Borromean windows of AABC and its parts, in exponential wells

Particles move in the three-dimensional continuum at zero total momentum, with H = Σkᵢpᵢ² + gΣxᵢⱼ v(rᵢⱼ), p = −i∇ and v(r) = −exp(−r). Here k = ħ²/2m is 1 for A, 1 for B and 1/2 for C, and x is 0 for AA, 1 for AB, 0.52 for AC and 0.75 for BC. Like particles are bosons. For AAB, AAC, ABC and AABC, numbered as written, bound the critical g above which H has negative spectrum. Which can be bound while none of their parts is?

Bounds are rounded outwards (lower ones down, upper ones up), which can only narrow a proved window. The table's ratios come from the printed bounds, and are also rounded outwards.

Counting nodes at zero energy shows that p² + gv first binds at g₀ ∈ [1.4457, 1.4458]. So a pair binds at g₀(kᵢ + kⱼ)/x, which is in [2.891, 2.892] for AB, [4.170, 4.171] for AC and [2.891, 2.892] for BC.
If the kinetic energy T is at least Σaᵢⱼpᵢⱼ², with each pᵢⱼ conjugate to rᵢⱼ, then H ≥ 0 for g ≤ g₀ min(a/x). The naive shares (kᵢ + kⱼ)/(number of bodies − 1) drop each pair's overall motion, and Hall and Post's (kᵢ + kⱼ)(mᵢ + mⱼ)/Σm do not. Better still, take a simplex with squared edges Dᵢⱼ, put (Dⱼₗ − Dᵢₗ)/2Dᵢⱼ of each spectator's pₗ into pᵢⱼ, match T whenever pᵢ = −pⱼ and the rest vanish, and tune D until a is nearly proportional to x. Shares and their equations are exact rationals, used unrounded, and decimals of a/x are rounded down. In the other direction, a trial state has negative energy above g = ⟨T⟩/⟨−Σxv⟩.

AAB. For AB, the naive a/x = 1 gives 1.445, and Hall and Post's 4/3 gives 1.927. Edges D₁₂ = 38 and D₁₃ = 26 give p₁₂ = (p₁ − p₂)/2 and p₁₃ = (p₁ − p₃)/2 − (3/13)p₂. Matching needs
a₁₂ + (361/338) a₁₃ = 2
(1/4) a₁₂ + (725/676) a₁₃ = 2
so T = (4/363) p₁₂² + (676/363) (p₁₃² + p₂₃²). Now a/x ≥ 1.862, and nothing binds up to 2.691. A Gaussian with ⟨r²⟩ ≈ (22.1, 15.1) has ⟨T⟩ ≤ 0.5574 and ⟨Σxv⟩ ≤ −0.1366, so its energy is negative from g = 4.081.

AAC. For AC, the naive a/x = 1.442 gives 2.084, and Hall and Post's 2.163 gives 3.127. Edges D₁₂ = 43 and D₁₃ = 26 give p₁₂ = (p₁ − p₂)/2 and p₁₃ = (p₁ − p₃)/2 − (17/52)p₂. Matching needs
a₁₂ + 1.3676 a₁₃ ≈ 2
(1/4) a₁₂ + 1.0300 a₁₃ ≈ 1.5
so T ≈ 0.01236 p₁₂² + 1.453 (p₁₃² + p₂₃²). Now a/x ≥ 2.794, and nothing binds up to 4.039. A Gaussian with ⟨r²⟩ ≈ (25.0, 15.1) has ⟨T⟩ ≤ 0.4353 and ⟨Σxv⟩ ≤ −0.07106, so its energy is negative from g = 6.126.

ABC. For AB, AC and BC, the naive a/x = (1, 1.442, 1) gives 1.445, and Hall and Post's (1, 2.163, 3/2) gives 1.445. Edges D₁₂ = 51, D₁₃ = 50 and D₂₃ = 43 give p₁₂ = (p₁ − p₂)/2 − (7/102)p₃, p₁₃ = (p₁ − p₃)/2 − (2/25)p₂ and p₂₃ = (p₂ − p₃)/2 − (1/86)p₁. Matching needs
a₁₂ + 0.3364 a₁₃ + 0.2618 a₂₃ ≈ 2
0.3233 a₁₂ + a₁₃ + 0.2385 a₂₃ ≈ 1.5
0.1861 a₁₂ + 0.1764 a₁₃ + a₂₃ ≈ 1.5
so T ≈ 1.455 p₁₂² + 0.7687 p₁₃² + 1.094 p₂₃². Now a/x ≥ (1.455, 1.478, 1.458), and nothing binds up to 2.103. A Gaussian with ⟨r²⟩ ≈ (15.9, 15.8, 13.8) has ⟨T⟩ ≤ 0.4943 and ⟨Σxv⟩ ≤ −0.1546, so its energy is negative from g = 3.198.

AABC. For AB, AC and BC, the naive a/x = (2/3, 25/26, 2/3) gives 0.963, and Hall and Post's (4/5, 45/26, 6/5) gives 1.156. Edges D₁₂ = 88, D₁₃ = 63, D₁₄ = 61 and D₃₄ = 44 give p₁₂ = (p₁ − p₂)/2, p₁₃ = (p₁ − p₃)/2 − (25/126)p₂ − (17/126)p₄, p₁₄ = (p₁ − p₄)/2 − (27/122)p₂ − (19/122)p₃ and p₃₄ = (p₃ − p₄)/2 − (1/44)(p₁ + p₂). Matching needs
a₁₂ + 0.9756 a₁₃ + 1.0406 a₁₄ ≈ 2
(1/4) a₁₂ + 1.0910 a₁₃ + 0.4343 a₁₄ + 0.2732 a₃₄ ≈ 2
(1/4) a₁₂ + 0.4072 a₁₃ + 1.0777 a₁₄ + 0.2278 a₃₄ ≈ 1.5
0.2666 a₁₃ + 0.2370 a₁₄ + a₃₄ ≈ 1.5
so T ≈ 0.006984 p₁₂² + 1.311 (p₁₃² + p₂₃²) + 0.6861 (p₁₄² + p₂₄²) + 0.9879 p₃₄². Now a/x ≥ (1.311, 1.319, 1.317), and nothing binds up to 1.895. A Gaussian with ⟨r²⟩ ≈ (22.7, 16.4, 16.0, 12.0) has ⟨T⟩ ≤ 0.7388 and ⟨Σxv⟩ ≤ −0.2562, so its energy is negative from g = 2.884.

Sums of correlated Gaussians (their number and time in brackets) give upper bounds. A cluster also has negative spectrum once any part of it does, which gives the better upper bound 4.171 for AAC (from AC). The last column is the critical g relative to the g at which one of the cluster's pairs first binds, so it is at most 1.
cluster | critical g ≥ | ≤, small basis | ≤, large basis | ratio
AAB | 2.691 | 2.911 (8, 0.1 s) | 2.872 (32, 1.3 s) | [0.930, 0.994]
AAC | 4.039 | 4.181 (8, 0.1 s) | 4.174 (32, 1 s) | [0.968, 1.000]
ABC | 2.103 | 2.567 (8, 0.1 s) | 2.519 (32, 0.8 s) | [0.727, 0.872]
AABC | 1.895 | 2.378 (10, 0.3 s) | 2.350 (48, 5.2 s) | [0.655, 0.813]
AAB is bound with no bound part for 2.872 < g ≤ 2.891. For AAC no window below the pair's 4.170 is proved. ABC is bound with no bound part for 2.519 < g ≤ 2.891. AABC has negative spectrum before any pair does, but ABC is only excluded up to 2.103, so which of them binds first is undecided.